The lowest π level of NeH¹⁰⁺ at R = 0.94, by local energies

In atomic units and in the 3D continuum, one electron has h = −∇²/2 − 10/r₁ − 1/r₂, with the two centres fixed 0.94 apart. Bound its lowest energy E with angular momentum 1 about the axis.

Final and intermediate bounds are rounded outwards (lower ones down, upper ones up), with their coefficients and those of P rounded in the safe direction. Gaps come from the printed bounds.

1. The united atom. Giving the centres 10/11 and 1/11 of the kinetic energy makes h an average of two atoms of charge 11, whose lowest level here has n = 2: E ≥ −11²/8 = −15.125.

2. Separation. Put ξ = (r₁ + r₂)/0.94, η = (r₂ − r₁)/0.94, x = (1 − η)/2 and ψ = ρe^(iφ)·(ξ + c)^σ·e^(βη − pξ)P(x), with σ = 10.34/(2p) − 2. Then hψ/ψ + 2p²/0.94² = (GP/P − f)/(2r₁r₂), where y = 1/(ξ + c),
f = σ[2pc + σ + 3 − 2(p(c² − 1) + c(σ + 1))y + (σ − 1)(c² − 1)y²] and GP = x(1 − x)(4(p² − β²)P + 4βP′ − P″) + (1 − 2x)((4β − 8.46)P − 2P′).
By Barta's inequality, P > 0 and GP ≥ P·max f prove that h, at angular momentum 1, is at least −2p²/R², with R the distance between the centres. P comes from the power series, and a polynomial is nonnegative on [0, 1] if its coefficients' running sums are. Here ρ and φ are cylindrical coordinates.
At p = 2.452, σ = 10.34/4.904 − 2 ≈ 0.10848, and c = 0.815 gives f ≤ 0.7708 − 0.0173y + 0.0325y² ≤ 0.7712 for 0 < y ≤ 1/1.815.
With β = 2, P = 1 − 0.62x + 0.38x² has GP − 0.7712P = 0.0088 + 0.01256x + 0.76201408x² + 2.318816x³ − 3.05870208x⁴, with running sums 0.0088, 0.02136, 0.78337408, 3.10219008, 0.043488.
So E ≥ −2·2.452²/0.94² ≥ −13.6087.
At p = 2.444, σ = 10.34/4.888 − 2 ≈ 0.11538, and c = 0.81 gives f ≤ 0.8164 − 0.0145y + 0.0352y² ≤ 0.8192 for 0 < y ≤ 1/1.81.
With β = 1.9, P = 1 − 0.84x + 0.47x² − 0.12x³ + 0.07x⁴ has GP − 0.8192P = 0.0008 + 0.019072x + 0.04129504x² − 0.04726336x³ + 0.92305504x⁴ − 0.21161664x⁵ − 0.66167808x⁶, with running sums 0.0008, 0.019872, 0.06116704, 0.01390368, 0.93695872, 0.72534208, 0.063664.
So E ≥ −2·2.444²/0.94² = −13.52.

3. A trial state. Take ρe^(iφ)·e^(−2.4ξ)Y with Y = 1 + 2.3η + 3.5η² + 2.4η³. The volume element is (ξ² − η²)dξ dη. So for charges Z₁ and Z₂ and a decay rate w in ξ, ⟨h⟩ = 2⟨w²(ξ² − 1) + (1 − η²)Y′²/Y² − R(Z₁ + Z₂)ξ − R(Z₁ − Z₂)η⟩/(R²⟨ξ² − η²⟩), with separate averages over ξ and η. The prefactor is harmonic, so it only changes the weights. The weight (ξ² − 1)e^(−4.8ξ) on ξ > 1 gives ⟨ξ⟩ = 337/232 and ⟨ξ²⟩ = 3077/1392. Also
Y² = 1 + 4.6η + 12.29η² + 20.9η³ + 23.29η⁴ + 16.8η⁵ + 5.76η⁶ and (1 − η²)Y′² = 5.29 + 32.2η + 76.83η² + 68.6η³ − 30.28η⁴ − 100.8η⁵ − 51.84η⁶.
The weight (1 − η²)Y² has mean 401/105 on |η| < 1, and gives ⟨η⟩ = 1229/2005, ⟨η²⟩ ≈ 0.4428716 and ⟨(1 − η²)Y′²/Y²⟩ = 27286/10025. So
⟨h⟩ ≈ 2(2.4²·1.210489 + 2.721796 − 10.34·1.452586 − 8.46·0.6129676)/(0.94²(2.210489 − 0.4428716)), and ⟨h⟩ ≤ −13.4598.

Result: −13.52 ≤ E ≤ −13.4598. Relative to the trial state's total binding, 13.4598, the gaps are 12.4% (united atom), 1.1% (P of degree 2) and 0.45% (P of degree 4). Numerical separation gives −13.4985 (uncertified), 0.0215 above the lower bound and 0.0387 below the upper. At p = 2.444, the best functions of ξ and η would have max f ≈ 0.81698 and min GP/P ≈ 0.83365 (uncertified), where the proof has 0.8192 for both.
With the centres' own energy 10/0.94, the total lies between −2.8818 and −2.8215, at least 9.6182 above the separated limit −25/2.

Second case. One electron has h = −∇²/2 − 10/r₁ − 1/r₂, with the two centres fixed 1.4 apart.

1. The united atom. As in the last case.

2. Separation. Put ξ = (r₁ + r₂)/1.4, η = (r₂ − r₁)/1.4, x = (1 − η)/2 and ψ = ρe^(iφ)·(ξ + c)^σ·e^(βη − pξ)P(x), with σ = 15.4/(2p) − 2. Then hψ/ψ + 2p²/1.4² = (GP/P − f)/(2r₁r₂), where y = 1/(ξ + c),
f = σ[2pc + σ + 3 − 2(p(c² − 1) + c(σ + 1))y + (σ − 1)(c² − 1)y²] and GP = x(1 − x)(4(p² − β²)P + 4βP′ − P″) + (1 − 2x)((4β − 12.6)P − 2P′).
At p = 3.606, σ = 15.4/7.212 − 2 ≈ 0.13533, and c = 0.86 gives f ≤ 1.2637 − 0.0101y + 0.0305y² ≤ 1.2671 for 0 < y ≤ 1/1.86.
With β = 3, P = 1 − 0.94x + 0.65x² has GP − 1.2671P = 0.0129 + 0.028018x − 0.02672636x² + 10.64058096x³ − 10.4084136x⁴, with running sums 0.0129, 0.040918, 0.01419164, 10.6547726, 0.246359.
So E ≥ −2·3.606²/1.4² ≥ −13.2687.
At p = 3.597, σ = 15.4/7.194 − 2 ≈ 0.14067, and c = 0.86 gives f ≤ 1.3122 − 0.0124y + 0.0315y² ≤ 1.3147 for 0 < y ≤ 1/1.86.
With β = 3, P = 1 − 0.9574x + 0.578x² − 0.1626x³ + 0.127x⁴ has GP − 1.3147P = 0.0001 + 0.00036978x + 0.0002562936x² + 0.0006629344x³ + 3.4001702784x⁴ − 1.3813470144x⁵ − 2.000711772x⁶, with running sums 0.0001, 0.00046978, 0.0007260736, 0.001389008, 3.4015592864, 2.020212272, 0.0195005.
So E ≥ −2·3.597²/1.4² ≥ −13.2025.

3. A trial state. Take ρe^(iφ)·e^(−3.5ξ)Y with Y = 1 + 2.6η + 5η² + 10η³ + 7.5η⁴. The weight (ξ² − 1)e^(−7ξ) on ξ > 1 gives ⟨ξ⟩ = 73/56 and ⟨ξ²⟩ = 171/98. Also
Y² = 1 + 5.2η + 16.76η² + 46η³ + 92η⁴ + 139η⁵ + 175η⁶ + 150η⁷ + 56.25η⁸ and (1 − η²)Y′² = 6.76 + 52η + 249.24η² + 704η³ + 1244η⁴ + 1044η⁵ − 600η⁶ − 1800η⁷ − 900η⁸.
The weight (1 − η²)Y² has mean about 14.850395 on |η| < 1, and gives ⟨η⟩ ≈ 0.7248902, ⟨η²⟩ ≈ 0.5611803 and ⟨(1 − η²)Y′²/Y²⟩ ≈ 4.821080. So
⟨h⟩ ≈ 2(3.5²·0.744898 + 4.821080 − 15.4·1.303571 − 12.6·0.7248902)/(1.4²(1.744898 − 0.5611803)), and ⟨h⟩ ≤ −13.1568.

Result: −13.2025 ≤ E ≤ −13.1568. Relative to the trial state's total binding, 13.1568, the gaps are 15.0% (united atom), 0.85% (P of degree 2) and 0.35% (P of degree 4). Numerical separation gives −13.1941 (uncertified). At p = 3.597, the best functions of ξ and η would have max f ≈ 1.31322 and min GP/P ≈ 1.32269 (uncertified), where the proof has 1.3147 for both.
With the centres' own energy 10/1.4, the total lies between −6.0597 and −6.0139, at least 6.4403 above the separated limit −25/2.